Stark shift of FSN at 20 kV/cm

Treat FSN as a rigid rotor with principal axes a, b and c, ignoring nuclear spin. Its calculated dipole (B3LYP/def2-TZVPPD) is 0.23 D along the a axis and 1.94 D along the b axis. With no angular momentum about the field, a state is a function of the field's direction n = (x, y, z) in the frame (a, b, c). In GHz, with its rounded rotational constants, a coupling of 0.5034 per D·kV/cm and L = −i n×∇ on the unit sphere,

H = 49 L_x² + 8.62 L_y² + 7.33 L_z² − 2.3x − 19.5y.

Bound its lowest eigenvalue E, and how well 20 kV/cm orients the dipole. All claims are about this model, not about experiment.

Bounds, including derived ones and any figure marked "at least", are rounded outwards (lower ones down, upper ones up), and the field term's minimum is rounded down. Gaps and percentages come from the printed bounds.

The field term alone gives E ≥ −19.6352. To use the kinetic energy, take Barta's bound E ≥ min Hψ/ψ with ψ = exp(k·n). The linear part of this local energy is (15.95k_x − 2.3)x + (56.33k_y − 19.5)y, when k_z = 0, and the rest is −49(n×k)_x² − 8.62(n×k)_y² − 7.33(n×k)_z². Cancelling the linear part, with k ≈ (0.144, 0.346, 0), proves E ≥ −6.06. The better choice k = (0.09, 0.29, 0) has

Hψ/ψ ≈ −0.865x − 3.164y − 0.616x² + 0.383xy − 0.059y² − 4.191z².

Add 4.2(x² + y² + z² − 1), which is zero, and complete the squares:

3.584(x + 0.05339y − 0.1206)² + 4.13(y − 0.3775)² + 0.009278z² − 4.841.

Done in exact fractions, this gives E ≥ −4.85.

From above, k = (0.13, 0.34, 0) has |⟨n⟩| = coth 2|k| − 1/(2|k|) = 0.234507, with |k| = 0.364005, and energy (0.234507/0.364005)(7.975·0.13² + 28.165·0.34² − 2.3·0.13 − 19.5·0.34). Hence E ≤ −2.279.

For a convergent ladder, keep the spherical harmonics up to J, and within the rest replace the field term by its minimum, about −19.6352. That lowers H and leaves only shell J + 1 coupled; higher shells lie above 7.33(J + 2)(J + 3) − 19.6352. At J = 0 the coupled levels solve E = −2.3²/[3(−3.69 − E)] − 19.5²/[3(36.69 − E)], the rest of shell 1 lies at 37.98, and the bound is the least of all these.

J | lower | Ritz (upper) | gap/|E| | time
0 | −4.8 | 0 | 209% | 4 ms
1 | −2.311 | −2.260 | 2.2% | 5 ms
2 | −2.29660 | −2.29628 | 0.014% | 5 ms
3 | −2.2965485 | −2.2965476 | 3.9×10⁻⁵% | 6 ms
4 | −2.2965484 | −2.2965483 | 4.4×10⁻⁶% | 7 ms

So the exponentials miss E by 111% from below and 0.76% from above, and the ladder passes them at J = 0 and J = 2. Second-order perturbation theory, −(2.3²/15.95 + 19.5²/56.33)/3 = −2.3607, is too low by at least 0.064. Harmonic libration about the field, with quanta 16.97 and 43.62, gives half their sum less 19.6352, or 10.66, too high by at least 12. Taken alone, the dipole along a gives [−0.11000, −0.10999] and the dipole along b gives [−2.1990, −2.1989]; their sum is too low by at least 0.012.

E is concave in the field, and its slope against the relative field is −√(2.3² + 19.5²)⟨cos⟩, for the angle between dipole and field. At 19.8 and 20.2 kV/cm it is at least −2.25203 and −2.34148, against at most −2.29654 midway. So (−2.25203 + 2.29654)/0.01 ≤ √(2.3² + 19.5²)⟨cos⟩ ≤ (−2.29654 + 2.34148)/0.01, and for FSN ⟨cos⟩ lies in [0.2266, 0.2289]. The last Ritz state has ⟨n⟩ = (0.085, 0.219, 0), uncertified, for a dipole along (0.117, 0.993, 0). The next eigenvalue of this H, 15.95 above E without a field, lies in [14.93527, 14.93528] by the last row's matrices, which is 17.2318 to 17.2319 above it.

Gaps and ratios use the printed bounds unless stated. Intermediate decimals and uncertified values are each rounded from full precision. The comparisons with E use the table's best bounds, which are tighter than the worked exponentials'.